From density inequalities to an energy bound: Bk²⁵⁺

The berkelium ion Bk²⁵⁺ has 72 electrons and a fixed nucleus, with H = Σᵢ(−½∇ᵢ² − 97/rᵢ) + W (continuum, nonrelativistic, atomic units), where W sums 1/rᵢⱼ over 2556 pairs. A state with density ρ has kinetic energy T ≥ K∫ρ^(5/3) with K = 2.235 (Lieb–Thirring, with Frank, Hundertmark, Jex and Nam's constant), and ⟨W⟩ ≥ D(ρ) − C∫ρ^(4/3) with C = 1.68 (Lieb–Oxford), where D is the Hartree energy. Use them to bound Bk²⁵⁺'s lowest energy E.

Bounds are rounded outwards (lower ones down, upper ones up). Gaps and percentages come from the printed numbers.

The Hartree–Fock determinant [Xe] 4f¹⁴ 5d⁴ ⁵D gives E ≤ −28864. It has T = 28864 against K∫ρ^(5/3) = 21486, and a repulsion 446 below its Hartree energy against the allowance C∫ρ^(4/3) = 977 (ρ spherically averaged). So Lieb–Thirring gives away 7378, or 26% of T, and Lieb–Oxford 531.

Without W, Lieb–Thirring gives E ≥ −1.471 × 97² × 72^(1/3) ≥ −57580, where the exact shells give −97²(2/2 + 8/8 + 18/18 + 32/32 + 12/50) ≥ −39895. To keep W, use D(ρ) ≥ ∫Vρ − D(σ), which drops D(ρ − σ) ≥ 0. Here σ is a sum of Gaussians of charges q and radii a, with the potential V = Σq erf(r/a)/r. Then E ≥ 72μ − D(σ) + ∫min[Kρ^(5/3) − Cρ^(4/3) − (97/r − V + μ)ρ], minimized over ρ at each point. With (q, a) = (1.2, 0.0066), (7.3, 0.031), (23.1, 0.1), (39.9, 0.28) and μ = −35, E ≥ −43712. That is still 3817 below the bare shells.

Instead, apply Lieb–Thirring only to a share ε of T, just to tame the concave term, and keep the rest exact. As f(ρ) = εKρ^(5/3) − Cρ^(4/3) ≥ −C²ρ/(4εK), that costs about εT + 72C²/(4εK) = 28864ε + 22.7/ε, which suggests ε ≈ 0.028. The full bound is best at ε = 0.027, which leaves 72 electrons in h = −0.4865∇² − 97/r + V − C²/(0.108K), a shift of about 11.7. Then (q, a) = (1.2, 0.0087), (5, 0.034), (14.3, 0.091), (32.7, 0.24), (18.8, 0.52) gives D(σ) ≤ 9579.21 (the unrounded sum of self-energies near 66.0, 293, 896, 1777, 271 and cross terms near 193, 212, 184, 48.9, 831, 761, 204, 2056, 575, 1211) and, per electron, the lower bounds 1s² −4235.05, 2s² −765.79, 2p⁶ −742.22, 3s² −219.75, 3p⁶ −208.32, 3d¹⁰ −187.11, 4s² −80.60, 4p⁶ −75.30, 4d¹⁰ −65.44, 4f¹⁴ −51.80, 5s² −41.93, 5p⁶ −39.70, 5d⁴ −35.69, so E ≥ −20472.94 − 9579.21 ≥ −30053.

A better line under f is a tangent to its convex envelope g, taken at the local value of σ: f(ρ) ≥ g(σ) + g′(σ)(ρ − σ). For ε = 0.039, g = f above ρ = (C/(2εK))³ = 895, where the determinant has about 20 electrons. Now h = −0.4805∇² − 97/r + V + g′(σ), with (q, a) = (0.2, 0.0048), (1.2, 0.011), (5.1, 0.036), (14.4, 0.093), (32.7, 0.24), (18.5, 0.52). The tables give its terms at a few radii (adding V's parts as rounded), and then its filled levels beside the unscreened ones.

r | σ | V | g′(σ)
0.01 | 96900 | 20 + 96 + 156 + 174 + 154 + 40 = 640 | 204
0.03 | 13200 | 7 + 40 + 129 + 169 + 153 + 40 = 538 | 28.2
0.1 | 1400 | 2 + 12 + 51 + 126 + 145 + 40 = 376 | −6.88
0.3 | 106 | 0.7 + 4.0 + 17.0 + 48.0 + 100.6 + 36.1 = 206.4 | −8.09
1 | 0.585 | 0.2 + 1.2 + 5.1 + 14.4 + 32.7 + 18.4 = 72.0 | −8.09

subshell | electrons | −97²/(1.922n²) | determinant's orbital energy | level ≥
1s | 2 | −4895 | −4171 | −4104.43
2s | 2 | −1224 | −757 | −748.96
2p | 6 | −1224 | −734 | −728.17
3s | 2 | −544 | −214 | −214.17
3p | 6 | −544 | −203 | −203.77
3d | 10 | −544 | −181 | −184.31
4s | 2 | −306 | −73.5 | −76.60
4p | 6 | −306 | −68.0 | −71.59
4d | 10 | −306 | −57.8 | −62.12
4f | 14 | −306 | −43.7 | −48.70
5s | 2 | −196 | −32.3 | −38.26
5p | 6 | −196 | −29.7 | −36.12
5d | 4 | −196 | −25.7 | −32.22

With D(σ) ≤ 9661.24 (the unrounded sum of self-energies near 3.32, 52.2, 288, 890, 1777, 263 and cross terms near 22.6, 31.7, 34.9, 30.7, 8.03, 183, 208, 184, 48.2, 831, 775, 204, 2064, 569, 1192) and ∫[σg′(σ) − g(σ)] ≤ 299.76, E ≥ −19877.72 − 9661.24 − 299.76 ≥ −29839. Other shares, with σ refitted, give:

ε | constant shift: E ≥ | tangent: E ≥ | gain
0.01 | −30982 | −30974 | 8
0.02 | −30138 | −30066 | 72
0.08 | −31177 | −30045 | 1132
0.2 | −35641 | −31012 | 4629

Evaluating each step in the determinant splits the gap (uncertified):

step | constant, ε = 0.027 | tangent, ε = 0.039
Lieb–Oxford | 531 | 531
Lieb–Thirring on εT | 199 | 288
replacing f by a line | 445 | 146
D(ρ − σ) | 1 | 2
the rest (orbital relaxation, mesh and rounding) | 13 | 8

The pointwise, constant and tangent bounds miss the determinant by 51%, 4.1% and 3.4% of its energy. In the last, Lieb–Oxford causes 54% of the gap. The bound −29839 closes 91% of the bare shells' gap. Onsager's smearing, which needs no share of T, gives the best bound, E ≥ −29294. The pointwise, constant and tangent bounds took 0.6, 1 and 8 seconds, but the constant one started from the σ of Onsager's bound, which took 7.